A local average in the repulsive lattice gas on the Shastry–Sutherland lattice

The infinite Shastry–Sutherland lattice has sites A, B, C and D in each cell (x,y). The bonds are A–B, A–B(−1,0), A–C, A–C(0,−1), A–D(−1,−1), B–C, B–D, B–D(0,−1), C–D, C–D(−1,0) and their translates, where a bare letter means cell 0. Each site holds n = 0 or 1 particles. The Boltzmann weight has a factor (3/5)^(nᵢnⱼ) for each bond and 2^nᵢ for each site. Bound ⟨nᵢ⟩ on site D, averaged over the lattice's symmetries, in any periodic Gibbs state.

Bounds are rounded outwards (lower ones down, upper ones up), and the gaps between them come from the printed numbers.

Averaging over lattice symmetries keeps a state Gibbs. In a Gibbs state any finite set of free sites has Boltzmann probabilities given its boundary (the Dobrushin–Lanford–Ruelle equations), but the boundary's distribution is unknown. So any quantity's average lies between its least and greatest conditional mean, and terms that average to zero by symmetry may be added to it first. The tables give these conditional means, with one boundary state for each distinct row of means, and in each ⟨X⟩ is the wanted average.

Let site 0 = A be free, with the boundary 1 = B, 2 = B(−1,0), 3 = C, 4 = C(0,−1), 5 = D(−1,−1). Take X = n₀, Y = (n₁ + n₂ + n₃ + n₄ + n₅)/5, V = (n₀n₁ + n₀n₃)/2 and W = (n₂n₅ + n₄n₅)/2. By symmetry ⟨X⟩ = ⟨Y⟩ and ⟨V⟩ = ⟨W⟩.
boundary | odds 0:1 | X | Y | V | W | X − (3/8)(X − Y) | X − (45/124)(X − Y) + (1/39)(V − W)
00000 | 1:2 | 2/3 | 0 | 0 | 0 | 0.417 | 0.425
00001 | 5:6 | 6/11 | 1/5 | 0 | 0 | 0.416 | 0.420
00011 | 25:18 | 18/43 | 2/5 | 0 | 1/2 | 177/430 | 0.399
00100 | 5:6 | 6/11 | 1/5 | 3/11 | 0 | 0.416 | 0.4271
00101 | 25:18 | 18/43 | 2/5 | 9/43 | 0 | 177/430 | 0.417
00111 | 125:54 | 54/179 | 3/5 | 27/179 | 1/2 | 0.414 | 0.401
01010 | 25:18 | 18/43 | 2/5 | 0 | 0 | 177/430 | 0.412
01011 | 125:54 | 54/179 | 3/5 | 0 | 1 | 0.414 | 0.384
01110 | 125:54 | 54/179 | 3/5 | 27/179 | 0 | 0.414 | 0.414
01111 | 625:162 | 162/787 | 4/5 | 81/787 | 1 | 0.429 | 0.398
10100 | 25:18 | 18/43 | 2/5 | 18/43 | 0 | 177/430 | 0.423
10101 | 125:54 | 54/179 | 3/5 | 54/179 | 0 | 0.414 | 0.418
10111 | 625:162 | 162/787 | 4/5 | 162/787 | 1/2 | 0.429 | 0.414
11110 | 625:162 | 162/787 | 4/5 | 162/787 | 0 | 0.429 | 0.427
11111 | 3125:486 | 0.1346 | 1 | 0.1346 | 1 | 0.459 | 0.426
X − (3/8)(X − Y) is least at 00011, 00101 and two other rows, so ⟨X⟩ ≥ 177/430. X − (45/124)(X − Y) + (1/39)(V − W) is greatest at 00100, so ⟨X⟩ ≤ 0.4271.

Let sites 0 = D(−1,−1) and 1 = A be free, with the boundary 2 = B(−1,−1), 3 = B(−1,0), 4 = C(−1,−1), 5 = C(0,−1), 6 = B, 7 = C. Take X = (n₀ + n₁)/2, Y = (n₂ + n₃ + n₄ + n₅ + n₆ + n₇)/6 and V = (n₂ + n₄ + n₆ + n₇)/4. By symmetry ⟨X⟩ = ⟨Y⟩ and ⟨X⟩ = ⟨V⟩.
boundary | X | Y | V | X − (21/46)(X − Y) + (7/46)(X − V) | X − (11/28)(X − Y) + (9/85)(X − V)
000000 | 22/37 | 0 | 0 | 0.414 | 0.42396
000001 | 76/141 | 1/6 | 1/4 | 0.413 | 0.423
000011 | 278/573 | 1/3 | 1/2 | 0.414 | 0.4239
000100 | 258/533 | 1/6 | 0 | 0.4128 | 0.411
000101 | 132/307 | 1/3 | 1/4 | 0.413 | 0.411
000111 | 0.383 | 1/2 | 1/2 | 0.419 | 0.417
001001 | 258/533 | 1/3 | 1/2 | 0.4128 | 0.423
001011 | 132/307 | 1/2 | 3/4 | 0.413 | 0.4236
001101 | 0.375 | 1/2 | 1/2 | 0.413 | 0.411
001111 | 0.326 | 2/3 | 3/4 | 0.417 | 0.415
010100 | 0.375 | 1/3 | 0 | 0.413 | 0.398
010101 | 0.326 | 1/2 | 1/4 | 0.417 | 0.402
010111 | 0.2877 | 2/3 | 1/2 | 0.428 | 0.414
011101 | 0.275 | 2/3 | 1/2 | 0.420 | 0.405
011111 | 0.2348 | 5/6 | 3/4 | 0.430 | 0.415
101011 | 0.375 | 2/3 | 1 | 0.413 | 0.423
101111 | 0.275 | 5/6 | 1 | 0.420 | 0.418
111111 | 0.1922 | 1 | 1 | 0.438 | 0.4240
X − (21/46)(X − Y) + (7/46)(X − V) is least at 000100 and 001001, so ⟨X⟩ ≥ 0.4128. X − (11/28)(X − Y) + (9/85)(X − V) is greatest at 111111, so ⟨X⟩ ≤ 0.4240.

Using every such identity gives a linear program for the boundary states' probabilities. Each row below adds one set of free sites, which replaces any that it contains. Gaps are relative to |⟨nᵢ⟩|, which is 0.415 at the last row's midpoint.
region added | unknowns | ⟨nᵢ⟩ ≥ | ⟨nᵢ⟩ ≤ | gap | time
each single site | 20 | 0.4117 | 0.4184 | 1.6% | 0.01 s
D(−1,−1), A | 24 | 0.4128 | 0.4174 | 1.1% | <0.01 s
B(−1,0), A | 152 | 0.4144 | 0.4158 | 0.34% | 0.06 s
D(−1,−1), B(−1,0), A | 144 | 0.41461 | 0.41561 | 0.24% | 0.03 s
B(−1,−1), D(−1,−1), A | 400 | 0.41496 | 0.41539 | 0.10% | 0.3 s
B(−1,0), D(−1,0), A, C | 470 | 0.41501 | 0.41537 | 0.087% | 0.5 s
B(−1,0), D(−1,0), A, C, A(0,1) | 512 | 0.41509 | 0.41531 | 0.053% | 0.8 s
D(−1,−1), B(−1,0), D(−1,0), A, C, A(0,1) | 528 | 0.415153 | 0.415244 | 0.022% | 0.6 s
B(−1,0), D(−1,0), A, C, D, A(0,1), B(0,1) | 1,072 | 0.415168 | 0.415225 | 0.014% | 6 s
B(−1,0), D(−1,0), A, B, C, D, A(0,1), B(0,1) | 1,584 | 0.415170 | 0.415221 | 0.012% | 21 s

In row 7, the range is [0.2545, 0.5648] from one region and its own symmetries alone, [0.4140, 0.4171] with identities between single sites and [0.4150, 0.4154] with those between pairs. With the weight (3/5)^(nᵢnⱼ) changed to w^(nᵢnⱼ), row 7 gives [0.2818, 0.2850] at w = 1/4, [0.3320, 0.3333] at w = 2/5, [0.4952, 0.4953] at w = 3/4 and [0.5478, 0.5479] at w = 5/6.